Two bosons on a ring with two barriers

Two bosons (ħ = m = 1) move in the continuum on a ring of circumference 12, with −6 ≤ x ≤ 6, in the potential v(x) = χ[−3.25, −2.75] + 0.2χ[2.5, 3.5], where χ is 1 on its interval and 0 elsewhere. They have the Gaussian repulsion w(r) = exp(−r²) along the chord r = (12/π)|sin(πΔx/12)|. E is the lowest level without flux. What does a flux Φ of half a quantum do?

Bounds, including those on one-particle levels, are rounded outwards (lower ones down, upper ones up). Tabulated gaps come from the printed numbers.

The lowest one-particle levels are:
Φ | orbital | free wavenumber | energy to first order in v | certified at least
0 | 1 | 0 | 0 + 0.058 | 0.041
0 | 2, 3 | ±(1/6)π | 0.137 + 0.058 ± 0.057 | 0.138, 0.233
0 | 4, 5 | ±(1/3)π | 0.548 + 0.058 ± 0.054 | 0.552, 0.657
½ | 1, 2 | ±(1/12)π | 0.034 + 0.058 ± 0.025 | 0.062, 0.086
Dropping w gives E ≥ 2 × 0.041 = 0.082.

A preliminary trial state gives E ≤ 0.15. Bazley's inequality w ≥ P[P(w + c)⁻¹P]⁻¹P − c holds for any projection P and shift c > 0. If P keeps the orbital products with energy under the cutoff 0.15 + c, all others stay at or above 0.15, and a finite matrix gives the bound. For the orbitals (1,1) alone, ⟨w⟩ ≈ 0.161 would become 1/7.415 − 0.1 ≈ 0.035 at c = 0.1. The cutoff 0.25 keeps (1,1) and (1,2), where 1/(w + 0.1) ≈ [[7.415, 0], [0, 5.021]]. From unrounded entries and orbital energies, H becomes [[0.117, 0], [0, 0.279]], which gives 0.117. The best trial state's main configurations in the first eight orbitals have these uncertified weights.
orbitals | energy | in that matrix's lowest state | in the best trial state
(1,1) | 2 × 0.041 = 0.082 | 1.0000 | 0.8247
(2,2) | 2 × 0.138 = 0.276 | left out | 0.1437
(3,3) | 2 × 0.233 = 0.466 | left out | 0.0208
(1,3) | 0.041 + 0.233 = 0.274 | left out | 0.0080
(4,4) | 2 × 0.552 = 1.104 | left out | 0.0014
(5,5) | 2 × 0.657 = 1.314 | left out | 0.0009
(2,4) | 0.138 + 0.552 = 0.690 | left out | 0.0002
all others | – | under 0.0005 | 0.0003

Rayleigh–Ritz gives upper bounds, and gaps are relative to w's effect, 0.0623.
c | cutoff | states | lower | upper | gap | time
0.1 | 0.25 | 2 | 0.11 | 0.25 | 225% | 50 ms
0.3 | 0.45 | 5 | 0.136 | 0.160 | 39% | 70 ms
1 | 1.15 | 13 | 0.1434 | 0.1461 | 4.3% | 60 ms
3 | 3.15 | 38 | 0.144250 | 0.144348 | 0.16% | 60 ms
10 | 10.15 | 121 | 0.1442788 | 0.1442861 | 0.012% | 90 ms
So 0.1442788 ≤ E ≤ 0.1442861. Even without w, the enclosures of the orbital energies would leave a gap of 6.6×10⁻⁶. The trial state has ⟨w⟩ ≈ 0.0211 and largest natural occupations 1.663, 0.288, 0.044, 0.003.

The same method encloses the other state.
state | bound without w | main orbitals and weight | lower | upper | minus E
lowest level at Φ = ½ | 0.124 | (1,1), 57% | 0.1770491 | 0.1770535 | [0.0327630, 0.0327747]
The flux raises the ground state by between 0.0327630 and 0.0327747.

Other repulsions give:
w | ground state at Φ = 0 | at Φ = ½ | shift
0.1 exp(−r²) | [0.09670, 0.09672] | [0.14027, 0.14029] | [0.04355, 0.04359]
0.25 exp(−r²) | [0.11222, 0.11223] | [0.15408, 0.15409] | [0.04185, 0.04187]
0.5 exp(−r²) | [0.12832, 0.12834] | [0.16591, 0.16592] | [0.03757, 0.03760]
1.5 exp(−r²) | [0.15222, 0.15224] | [0.18283, 0.18284] | [0.03059, 0.03062]